15 repelling beads joined by 17 springs into two beads bridged by strands of 4, 4, 4 and 5 springs

Classical beads a to o move in three dimensions. Each of the springs ab, ah, ak, ao, bc, cd, de, ef, ei, el, fg, gh, ij, jk, lm, mn, no has the energy r²/2, and each of the 105 pairs of beads adds 1/r, r being their distance. Springs can cross. Enclose the lowest energy E₀.

Bounds are rounded outwards (lower ones down, upper ones up), the best c down, and energies in other dimensions up. Unless stated otherwise, gaps come from the printed bounds.

For any w > 0, 1/r ≥ m(w) − wr²/2 with m = (3/2)w^(1/3), and equality at w = 1/r³. Giving each pair a weight w leaves Σ m(w) plus a quadratic form in the positions, with the matrix Ω = L − L(w), where L is the springs' graph Laplacian and L(w) that of the weights. So Ω ⪰ 0 proves E₀ ≥ Σ m(w).

Equal weights. The degrees are 4, 2, 2, 2, 4, 2, 2, 2, 2, 2, 2, 2, 2, 2, 2, and det(λ − L) = λ(λ − 2)²(λ − 3)(λ² − 4λ + 2)²(λ³ − 8λ² + 15λ − 5)(λ⁴ − 11λ³ + 39λ² − 50λ + 19). Its lowest nonzero root, 0.4242, must cover the eigenvalue 15w of L(w), so w = 0.02828 and E₀ ≥ 47.98.

Paths. There are 17, 25, 33, 30 pairs at graph distances D = 1, 2, 3, 4. Try w = c/D³. By Cauchy–Schwarz a pair's r² is at most D times the sum of r² along a shortest path, so it loads each spring there by c/D², shared equally among such paths. The loads, divided by c, are
ao el: 1 + 4/4 + 7/9 + 10/16 = 3.4028
ab ah ak de ef ei: 1 + 4/4 + 7/9 + (19/3)/16 = 3.1736
lm no: 1 + 2/4 + 5/9 + 8/16 = 2.5556
bc cd fg gh ij jk: 1 + 2/4 + 5/9 + (19/3)/16 = 2.4514
mn: 1 + 2/4 + 3/9 + 8/16 = 2.3333
Loads up to 1 keep Ω ⪰ 0, so c ≈ 0.2939. The unrounded c gives m ≈ 0.9973, 0.4986, 0.3324, 0.2493 and E₀ ≥ 47.86. Testing Ω directly allows c = 0.425, for 54.13.

Free weights. E is convex in the Gram matrix of the beads, so its minimum in 14 dimensions is easy to find, and its unrounded distances give the best w, here rounded down.
pairs | D | r | w | m | r in 3D
ab ah ak de ef ei | 1 | 1.599 | 0.244 | 0.9373 | 1.59–1.62
ao el | 1 | 1.674 | 0.213 | 0.8958 | 1.69
bc cd fg gh ij jk | 1 | 1.389 | 0.373 | 1.0798 | 1.39–1.41
lm no | 1 | 1.430 | 0.342 | 1.0490 | 1.44
mn | 1 | 1.363 | 0.395 | 1.1006 | 1.37
ac ag aj ce eg ej | 2 | 2.725 | 0.0494 | 0.5504 | 2.72–2.75
an em | 2 | 2.918 | 0.0402 | 0.5138 | 2.94
bd fh ik | 2 | 2.425 | 0.0701 | 0.6185 | 2.43–2.46
bh bk df di fi hk | 2 | 2.523 | 0.0622 | 0.5943 | 2.18–3.10
bo dl fl ho il ko | 2 | 2.696 | 0.051 | 0.5563 | 2.36–3.29
ln mo | 2 | 2.520 | 0.0624 | 0.5950 | 2.54
ad af ai be eh ek | 3 | 3.175 | 0.0312 | 0.4722 | 3.18–3.21
am en | 3 | 3.570 | 0.0219 | 0.4197 | 3.60
bg bj cf ch ci ck dg dj fj gi gk hj | 3 | 3.324 | 0.0272 | 0.4511 | 2.95–3.97
bn dm fm hn im kn | 3 | 3.691 | 0.0198 | 0.4058 | 3.30–4.42
cl co gl go jl jo | 3 | 3.609 | 0.0212 | 0.4151 | 3.26–4.27
lo | 3 | 3.161 | 0.0316 | 0.4742 | 3.19
ae | 4 | 3.104 | 0.0334 | 0.4831 | 3.12
al eo | 4 | 3.551 | 0.0223 | 0.4222 | 3.58
bf bi dh dk fk hi | 4 | 3.499 | 0.0233 | 0.4284 | 3.27–3.94
bl do fo hl io kl | 4 | 3.864 | 0.0173 | 0.3879 | 3.66–4.32
bm dn fn hm in km | 4 | 4.114 | 0.0143 | 0.3641 | 3.77–4.79
cg cj gj | 4 | 3.615 | 0.0211 | 0.4145 | 3.12–4.46
cm cn gm gn jm jn | 4 | 4.213 | 0.0133 | 0.3554 | 3.71–5.12
Ω has the diagonal 2.695, 0.954, 0.935, 0.954, 2.695, 0.954, 0.935, 0.954, 0.954, 0.935, 0.954, 1.06, 0.996, 0.996, 1.06, and exact elimination finds only the positive pivots 2.70, 0.742, 0.428, 0.205, 0.604, 0.650, 0.321, 0.008, 0.555, 0.271, 0.006, 0.156, 0.02, 0.01. So E₀ ≥ 57.64. Weights of 14 digits (0.02 s) give 57.67, and with the best of 150 descents in 3D,
57.67 ≤ E₀ ≤ 58.22.

Relative to the upper bound, the gap is 18% with equal weights, 18% with paths, 7.0% with the best c and 0.94% with free weights. The relaxed optimum spans 4 dimensions (numerically), with Σx² = 24.4, 19.6, 12.9, 12.9 along its principal axes. The trial has Σx² = 31.0, 19.9, 19.6. Of the gap, from unrounded values, under 0.1% is the quadratic form Ω, and the tangents lose over 99.9%, led by the rows of bg (20.1%), bh (19.4%) and bo (15.6%). The best energies found in 1D (86.76) and in 2D (62.51) obey the same bound.